Certified bond orders and spin densities of a seven-site cluster with eight bonds in the Hubbard model

The seven sites have one orbital each, and the eight bonds are 1–2–3–4–5–6, 1–6, 1–7 and 4–7. The Hamiltonian is H = −t Σ hᵢⱼ + U Σ nᵢ↑nᵢ↓, where hᵢⱼ = Σσ (c†ᵢσ cⱼσ + h.c.) hops along a bond. Here t = −1 and U = 6, so energies are in units of |t|.

Consider the lowest state of this finite lattice model with seven electrons and total spin S = Sᶻ = 1/2, or the equal mixture if there are several. We bound its expectation values of 11 local operators X, such as h₁₇, Sᶻ₇, n₇↑n₇↓ and S₁·S₂. A bond's order is ⟨hᵢⱼ⟩/2.

Bounds are rounded outwards (lower ones down, upper ones up, after a tiny safety margin that can shift even round values). Ratios and percentages come from the printed numbers.

The one-electron levels are −2, −1.814, −1, 0.471, 1 (twice) and 2.343, so seven free electrons leave an open shell, with one in the orbital at 0.471. Site by site, the frontier orbital is (0.17, −0.32, −0.32, 0.17, −0.32, −0.32, 0.73) at 0.471. A Lanczos vector of spin 1/2 over 1225 determinants shows that the lowest doublet has ⟨H⟩ ≤ −3.0723, against −2.2887 for the best determinant found, a correlation energy of 0.7836. So that doublet's ⟨X⟩ lies between the least and greatest values over all moments that obey its ceiling on ⟨H⟩, make ⟨A†B⟩ a positive semidefinite matrix, and have ⟨A†Z⟩ = 0 for Z = Σnᵢ − 7 and the total Sᶻ − 1/2 and S⁺. They are also invariant under the four permutations of the sites that preserve H. A and B run over 1, cᵢσ, nᵢ, nᵢ↑nᵢ↓, cᵢ↑cᵢ↓ and the spins Sᵢ and the families below, together with adjoints, spin-rotated images and i ↔ j.

level | added | moments | ⟨H⟩ ≥ | room under the ceiling | room/correlation energy | seconds for all X
1 | nᵢ↓cᵢ↑ on the 7 sites | 141 | −3.9232 | 0.8509 | 109% | 1.7
2 | Sᶻᵢcⱼ↑ + S⁻ᵢcⱼ↓ on the 8 bonds; Sᶻᵢcₖ↑ + S⁻ᵢcₖ↓ on the 11 pairs i, k two bonds apart | 656 | −3.2756 | 0.2033 | 26% | 18
3 | c†ᵢσ cⱼσ′ and cᵢσ cⱼσ′ on the 8 bonds; Sᵢ×Sⱼ on the 8 bonds; S⁺ᵢcⱼ↓ on the 8 bonds; nᵢcⱼ↑ on the 8 bonds | 1481 | −3.2492 | 0.1769 | 23% | 150
4 | stationarity conditions, ⟨[H, A†B]⟩ = 0, true of any eigenstate, for A and B of the form cᵢ↑ or nᵢ↓cᵢ↑ | 1503 | −3.2483 | 0.1760 | 22% | 140

Each end of each interval on ⟨X⟩ has its own verified certificate.

X | free electrons | level 1 | level 2 | level 3 | level 4 | symmetry-averaged trial state
h₁₂ | −1.159 | [−1.24, −0.25] | [−1.03, −0.41] | [−1.012, −0.447] | [−0.948, −0.477] | −0.791
h₁₇ | −0.938 | [−1.33, 0.07] | [−1.00, −0.19] | [−0.958, −0.203] | [−0.887, −0.283] | −0.505
h₂₃ | −1.323 | [−1.57, 0.00] | [−1.23, −0.45] | [−1.181, −0.474] | [−1.066, −0.569] | −0.775
h₁₇ − h₁₂ | 0.221 | [−0.89, 1.09] | [−0.48, 0.72] | [−0.413, 0.699] | [−0.360, 0.595] | 0.286
Sᶻ₁ | 0.015 | [−0.25, 0.35] | [−0.15, 0.26] | [−0.134, 0.221] | [−0.131, 0.218] | −0.070
Sᶻ₂ | 0.052 | [−0.11, 0.29] | [−0.05, 0.17] | [−0.021, 0.154] | [−0.018, 0.152] | 0.059
Sᶻ₇ | 0.263 | [−0.25, 0.51] | [−0.15, 0.49] | [−0.113, 0.489] | [−0.110, 0.475] | 0.403
n₁↑n₁↓ | 0.202 | [0.00, 0.25] | [0.024, 0.149] | [0.027, 0.143] | [0.056, 0.109] | 0.075
n₇↑n₇↓ | 0.279 | [−0.01, 0.35] | [0.001, 0.165] | [0.002, 0.150] | [0.022, 0.107] | 0.045
S₁·S₂ | −0.125 | [−0.72, 0.72] | [−0.43, −0.09] | [−0.422, −0.116] | [−0.409, −0.118] | −0.353
S₁·S₇ | −0.077 | [−0.74, 0.74] | [−0.44, 0.06] | [−0.425, 0.043] | [−0.414, 0.037] | −0.151

Level 2 proves that the interaction lowers ⟨n₇↑n₇↓⟩. No level proves that ⟨h₁₇⟩ > ⟨h₁₂⟩, that the interaction lowers ⟨S₁·S₂⟩ or that the spin density on site 1 is negative, as in the trial state. Subtracting level 4's intervals of h₁₇ and h₁₂ would give [−0.410, 0.665], 1.13 times as wide as bounding the difference itself. Stationarity narrows the intervals by 2% for Sᶻ₁ up to 54% for n₁↑n₁↓.

A worse trial state raises the ceiling. At level 3 the interval for h₁₂ then grows like this:

ceiling raised by | room | interval | width/√room
0 | 0.1769 | [−1.012, −0.447] | 1.3
0.2 | 0.3769 | [−1.102, −0.286] | 1.3
0.5 | 0.6769 | [−1.186, −0.139] | 1.3
3 | 3.1769 | [−1.405, 0.364] | 0.99

From the first row to the third, the width goes as the room to the power 0.46, near the ½ expected if the least energy at fixed ⟨X⟩ is quadratic in ⟨X⟩.